The transverse-field Ising model on a wheel of 12 with spokes to alternate sites, at Γ = 3

With Pauli matrices on 13 sites, H = C − Γ Σ Xᵢ and C = Σ J ZᵢZⱼ over 18 bonds:
J = 2 on 1–13, 3–4, 5–6, 6–7, 8–9, 11–13
J = 1 on 1–2, 2–3, 3–13, 9–10, 9–13, 10–11
J = −1 on 1–12, 4–5, 5–13, 7–8, 7–13, 11–12
Bound the lowest energy E₀.

Bounds are rounded outwards (lower ones down, upper ones up), and the values g(b) are rounded down before they are summed. Errors come from the printed bounds.

C is least, −24, in 2 configurations, such as {1,3,6,9,11,12} down. So −24 − 13×3 = −63 ≤ E₀ ≤ −39, the energy with every X = 1. Give each site half of its bonds' energy, of size at most ½Σ|J|. Xᵢ anticommutes with that, so E₀ ≥ −3×√(3² + 1²) − 2×√(3² + 1.5²) − 7×√(3² + 2²) − √(3² + 4²) ≥ −46.434.

No off-diagonal element is positive, so E₀ ≥ min Hψ/ψ over configurations, for any ψ > 0 (Barta). Take ψ = r^(C/2) with r = 0.858. If flipping site i raises C by 2bᵢ, then Hψ/ψ = Σ g(bᵢ) with g(b) = −b/2 − 3×0.858ᵇ, which is at least −4.882 at b = 8, −4.197 at 6, −3.626 at 4, −3.395 at 3, −3.209 at 2, −3.074 at 1, −3 at 0, −2.997 at −1, −3.076 at −2, −3.25 at −3, −3.536 at −4, −4.52 at −6, −6.215 at −8. The worst configuration at 8 of the 23 values of C:
C | configurations | down spins of the worst | Hψ/ψ
−24 | 2 | {1,3,6,9,11,12} | g(8) + 7g(4) + 2g(3) + 3g(2) ≥ −46.681
−20 | 6 | {1,3,6,9,11} | g(8) + 5g(4) + 2g(3) + 4g(2) + g(−2) ≥ −45.714
−18 | 12 | {1,3,4,6,9,11,12} | g(8) + 5g(4) + g(3) + 4g(2) + g(0) + g(−3) ≥ −45.493
−8 | 446 | {2,4,5,7,8,10} | g(4) + 2g(3) + 7g(2) + 2g(0) + g(−8) ≥ −45.094
0 | 1196 | {2,4,5,7,8,12} | g(4) + 2g(3) + 4g(2) + g(0) + 3g(−2) + g(−4) + g(−8) ≥ −45.231
8 | 446 | {2,4…8,12} | 2g(3) + 2g(2) + g(0) + 5g(−2) + 2g(−4) + g(−8) ≥ −44.875
20 | 6 | {5,6,7} | g(2) + 4g(−2) + 2g(−3) + 5g(−4) + g(−8) ≥ −45.908
24 | 2 | {5,6,7,12} | 3g(−2) + 2g(−3) + 7g(−4) + g(−8) ≥ −46.695
The other 15 values of C give at least −45.844, so Barta's bound is E₀ ≥ −46.695.

The eigenvector certifies −42.39010 ≤ E₀ ≤ −42.39009. It has mean X ≈ 0.89, and weight ≈ 0.026 on the 2 minima of C. Optimized Barta and Rayleigh bounds, with sizes counted after symmetry, and errors from that upper end relative to the 3.39009 that it gains below −39:
  log ψ ∝ C (1 parameter): −46.680 (127%) and −42.189 (5.9%)
  a weight per bond (9 parameters, 0.1 s): −46.184 (112%) and −42.207 (5.4%)
  + ZᵢZⱼ at distance 2 (25 parameters, 0.4 s): −43.501 (33%) and −42.363 (0.80%)
  + all ZᵢZⱼ (43 parameters, 0.8 s): −42.938 (16%) and −42.3826 (0.22%)
  + any function of each bᵢ (52 parameters, 2 s): −42.679 (8.5%) and −42.3871 (0.088%)
Minimizing ⟨H⟩ subject only to ⟨O†O⟩ ≥ 0 needs no enumeration. It gives −42.725 (9.9%; 137 moments) with O spanned by 1 and single Paulis, −42.725 (9.9%; 293 moments) with bond ZZ too and −42.416 (0.76%; 1862 moments, 4 s) with all bond strings.

The two simple lower bounds at other fields, each retuned:
Γ | anticommutation ≥ | r | Barta ≥ | E₀ ≤
0.25 | −24.26 | 0.6 | −24.61 | −24.12
1 | −27.63 | 0.722 | −28.30 | −26.01
10 | −132.53 | 0.9517 | −132.57 | −130.90